Stability against breakup of α K⁺ K⁻ π⁻

Four point charges move in continuous three-dimensional space, with H = Σ pᵢ²/2mᵢ + Σᵢ<ⱼ qᵢqⱼ/rᵢⱼ and ħ = 1. Particles 1 to 4 are α, K⁺, K⁻, π⁻, with charges +2, +1, −1, −1 and masses 35.28, 4.672, 4.672, 1.321 in muon masses, so that energies are in muonic hartree. Only Coulomb forces act, and nothing decays. E is the bottom of the spectrum, at zero total momentum. Labels such as 13 name groups of particles. Is there a bound state, and by how much?

All bounds are rounded outwards (lower ones down, upper ones up). Percentages come from the printed numbers and, except the first trial function's, are rounded down.

By the HVZ theorem the continuum starts at the lowest breakup into two fragments. A trial energy proves binding only against lower bounds on those. A fragment with no attraction counts as 0, and a pair with attraction −g/r and ν = 1/mᵢ + 1/mⱼ has −g²/(2ν). Triples are bounded below by a verified local energy (Barta) or by their pairs. Upper bounds come from Gaussians or from their own breakups. Rounded outwards:
13 (α K⁻): g = 2, ν = 1/35.28 + 1/4.672, energy [−8.2514, −8.2513]
14 (α π⁻): g = 2, ν = 1/35.28 + 1/1.321, energy [−2.5467, −2.5466]
23 (K⁺ K⁻): g = 1, ν = 1/4.672 + 1/4.672, energy −1.168
24 (K⁺ π⁻): g = 1, ν = 1/4.672 + 1/1.321, energy [−0.5150, −0.5149]
123 (α K⁺ K⁻): [−8.2659, −8.2513], not shown to be below its pair 13
124 (α K⁺ π⁻): [−2.5499, −2.5466], not shown to be below its pair 14
134 (α K⁻ π⁻): [−8.9704, −8.9515], at least 8.4% below its pair 13
234 (K⁺ K⁻ π⁻): [−1.1696, −1.1680], not shown to be below its pair 23

The breakups are:
fragments | their charges | energy
134 + 2 | 0, +1 | [−8.9704, −8.9515]
13 + 24 | +1, 0 | [−8.7664, −8.7662]
123 + 4 | +2, −1 | [−8.2659, −8.2513]
14 + 23 | +1, 0 | [−3.7147, −3.7146]
124 + 3 | +2, −1 | [−2.5499, −2.5466]
234 + 1 | −1, +2 | [−1.1696, −1.1680]
12 + 34 | +3, −2 | 0
The lowest is 134 + 2.

A first trial function is exp(−Σ aᵢⱼrᵢⱼ²), with a₁₃ = 19, a₁₄ = 0.49, a₂₃ = 0.010, a₂₄ = 0.0020 and the rest zero. Its kinetic energy is (3/2)Σaν ≈ (3/2)(19 × 0.2424 + 0.49 × 0.7853 + 0.010 × 0.4281 + 0.0020 × 0.9710) ≈ 7.49. Each ⟨1/r⟩ is √(8/(πΩ)), where Ω is the pair's resistance in a network of conductances aᵢⱼ: Ω₁₂ = 83.43, Ω₁₃ = 0.05263, Ω₁₄ = 2.034, Ω₂₃ = 83.39, Ω₂₄ = 84.78, Ω₃₄ = 2.086. The potential energy is 2 × 0.1747 − 2 × 6.956 − 2 × 1.119 − 0.1747 − 0.1733 + 1.105 ≈ −15.04. The total, about −7.55, is 16% short of −8.9704.

Sums of such Gaussians, with every aᵢⱼ locally optimized as a random search adds terms, under a growing cap on their widths, give in ball arithmetic the upper bounds U. Margins are relative, and rounded down.
Gaussians | U | margin below −8.9704 | below −8.9515 (no proof) | seconds
1 | −7.55 | −15.9% | −15.7% | 0.07
3 | −8.75 | −2.46% | −2.26% | 0.3
8 | −8.92 | −0.562% | −0.352% | 0.8
20 | −8.9497 | −0.231% | −0.0202% | 1.7
60 | −8.9515 | −0.211% | 0% | 3.7
200 | −8.9548 | −0.174% | 0.0368% | 16

The best U is 0.0033 below the fragments' own upper bound, but two upper bounds prove nothing. Binding stays unproved until 134 + 2 can be shown to lie above −8.9548. A separate splitting of H into triples gives E ≥ −9.034, so the binding energy is at most 0.0825.

In the last trial state (⟨1/r⟩ is rounded so as to raise the energy, and ⟨r⟩ is uncertified):
pairs | qᵢqⱼ | ⟨1/r⟩ | ⟨r⟩ | ⟨r⟩ of the pair alone
12 | +2 | 0.29907 | 4.77 | –
13 | −2 | 8.1919 | 0.184 | 0.182
14 | −2 | 1.3723 | 1.15 | 0.589
23 | −1 | 0.29926 | 4.77 | 0.642
24 | −1 | 0.36723 | 4.70 | 1.46
34 | +1 | 1.2871 | 1.17 | –